Casimir bounds for Mn₁₄ as a 14-site fragment of the simple cubic lattice

Sites 1, 2, 3, 7, 8, 12, 13, 14 are Mn³⁺ (s = 2); sites 4, 5, 6, 9, 10, 11 are Mn²⁺ (s = 5/2). H = Σ J Sᵢ·Sⱼ over 19 bonds (model values, cm⁻¹):
J = 12 on 1–2, 3–8, 7–12, 13–14
J = 2 on 4–5, 4–9, 5–6, 5–10, 6–11, 9–10, 10–11
J = −2 on 1–5, 2–10, 3–4, 5–13, 6–7, 8–9, 10–14, 11–12
Bound E₀, the lowest of its 1.8×10¹⁰ energies, by splitting H into solvable pieces.

Bounds, including those in the coupled state's steps, are rounded outwards (lower ones down, upper ones up). Gaps, the slack and its shares come from the printed numbers.

If H is a sum of pieces, E₀ is at least the sum of their lowest eigenvalues. S(A) sums the spins on the sites A, so S(A)² = Σ s(s+1) + 2Σ Sᵢ·Sⱼ. Two such spins of sizes a and b, coupled to c (written a ⊗ b → c), have S(A)·S(B) = [c(c+1) − a(a+1) − b(b+1)]/2. Images are under the 8 symmetries generated by (1 13)(2 14), (3 7)(4 6)(8 12)(9 11) and (1 2)(3 8)(4 9)(5 10)(6 11)(7 12)(13 14).

Minimizing each bond, E₀ ≥ −4×12×2×(2 + 1) − 8×2×2×(5/2) − 7×2×(5/2)×(5/2 + 1) = −490.5. That would need S₅·S(4,6,10) = −3×8.75 = −26.25, below its minimum −21.25.

A star is a site with some of its neighbours. A linear program shares the couplings among stars:
  S₅·S(4,6,10) ≥ −(5/2)×(15/2 + 1) = −21.25; likewise S₁₀·S(5,9,11)
  S₄·S(5,9) ≥ −(5/2)×(5 + 1) = −15; likewise S₆·S(5,11), S₉·S(4,10) and S₁₁·S(6,10)
  12 S₁·S₂ ≥ −12×2×(2 + 1) = −72; likewise S₁₃·S₁₄
  −2 S₁·S₅ ≥ −2×2×(5/2) = −10; likewise S₂·S₁₀, S₅·S₁₃ and S₁₀·S₁₄
  −2 S₃·S₄ ≥ −2×2×(5/2) = −10; likewise S₆·S₇, S₈·S₉ and S₁₁·S₁₂
  12 S₃·S₈ ≥ −12×2×(2 + 1) = −72; likewise S₇·S₁₂
Pairs in several pieces get their full J: 2×1 = 2 on 4–5, 4–9, 5–10 (and pairs equivalent by symmetry). So E₀ ≥ −2×21.25 − 4×15 − 2×72 − 4×10 − 4×10 − 2×72 = −470.5. Bicliques such as S(1,10)·S(2,5) gain nothing.

Any state's mean energy bounds E₀ from above. A collinear state with 2, 3, 4, 6, 7, 10, 14 down satisfies every bond and gives −4×48 − 7×12.5 − 8×10 = −359.5. In a coupled state Sᵢ acts as gᵢS(A) (projection theorem), with g = 1 at first. Joining A to B adds the energy K times the product S(A)·S(B), where K = Σ J gᵢgⱼ over the bonds between them:
  Align S(3,4) to 9/2: g = 4/9 for s = 2 and 5/9 for s = 5/2, inner bonds −2×5 = −10.
  Align S(11,12) to 9/2: g = 4/9 for s = 2 and 5/9 for s = 5/2, inner bonds −2×5 = −10.
  S(3,4) with S₈, 9/2 ⊗ 2 → 5/2: product (8.75 − 24.75 − 6)/2 = −11, K = 12×(4/9) = 16/3, energy −176/3; g scales by (24.75 − 11)/8.75 = 11/7 and −4/7.
  S(3,4,8) with S₁₀, 5/2 ⊗ 5/2 → 5: product (30 − 8.75 − 8.75)/2 = 6.25, K = 0, energy 0; g scales by 1/2 and 1/2.
  S₁ with S₂, 2 ⊗ 2 → 0: product (0 − 6 − 6)/2 = −6, K = 12, energy −72.
  S(3,4,8,10) with S₉, 5 ⊗ 5/2 → 5/2: product (8.75 − 30 − 8.75)/2 = −15, K = 2×(55/126) − 2×(−2/7) + 2×(1/2) = 22/9, energy −110/3; g scales by (30 − 15)/8.75 = 12/7 and −5/7.
  S(3,4,8,9,10) with S₆, 5/2 ⊗ 5/2 → 5: product (30 − 8.75 − 8.75)/2 = 6.25, K = 0, energy 0; g scales by 1/2 and 1/2.
  S₇ with S(11,12), 2 ⊗ 9/2 → 5/2: product (8.75 − 6 − 24.75)/2 = −11, K = 12×(4/9) = 16/3, energy −176/3; g scales by (6 − 11)/8.75 = −4/7 and 11/7.
  S₁₃ with S₁₄, 2 ⊗ 2 → 0: product (0 − 6 − 6)/2 = −6, K = 12, energy −72.
  S₅ with S(7,11,12), 5/2 ⊗ 5/2 → 5: product (30 − 8.75 − 8.75)/2 = 6.25, K = 0, energy 0; g scales by 1/2 and 1/2.
  S(3,4,6,8,9,10) with S(5,7,11,12), 5 ⊗ 5 → 0: product (0 − 30 − 30)/2 = −30, K = 2×(55/147)×(1/2) + 2×(1/2)×(1/2) − 2×(−2/7)×(1/2) + 2×(55/126)×(1/2) + 2×(3/7)×(1/2) + 2×(3/7)×(55/126) = 1058/441, energy < −71.97.
So E₀ ≤ −2×10 − 2×176/3 − 2×72 − 110/3 − 71.97 = −389.97, with S = 0.

method | certified E₀ | relative gap to −431.85
19 bonds | ≥ −490.50 | 14%
+ 76 stars | ≥ −470.50 | 8.9%
+ 6 bicliques | ≥ −470.50 | 8.9%
+ mixtures of S(A)², S(B)², S(A)·S(B) on pairs, ≤ 6 connected sites, stars or bicliques (0.3 s) | ≥ −470.50 | 8.9%
SDP, ⟨O†O⟩ ≥ 0 for O linear in the spins (24 moments, <0.1 s) | ≥ −526.44 | 22%
SDP, O quadratic (763 moments, 0.9 s) | ≥ −433.79 | 0.45%
collinear | ≤ −359.50 | 17%
coupled | ≤ −389.97 | 9.7%
matrix-product state (80 multiplets kept, S = 0, 2 s) | ≤ −431.85 | 0

Uncertified ⟨Sᵢ·Sⱼ⟩, averaged over images, in the matrix-product state (coupled state in brackets): −5.63 (−6.00) on 1–2, 3.92 (0.00) on 1–5, 4.02 (4.64) on 3–4, −5.63 (−4.89) on 3–8, −6.81 (−6.56) on 4–5, −7.46 (−6.55) on 4–9, −6.86 (−6.43) on 5–10. The last split's slack, −431.85 + 470.5 = 38.65, divides among its pieces by how far their means in that state (from unrounded correlations) exceed their minima:
piece | mean | minimum | share with images
12 S₁·S₂ | −67.6 | −72 | 23%
12 S₃·S₈ | −67.6 | −72 | 23%
−2 S₁·S₅ | −7.85 | −10 | 22%
−2 S₃·S₄ | −8.04 | −10 | 20%
S₄·S(5,9) | −14.26 | −15 | 8%
S₅·S(4,6,10) | −20.48 | −21.25 | 4%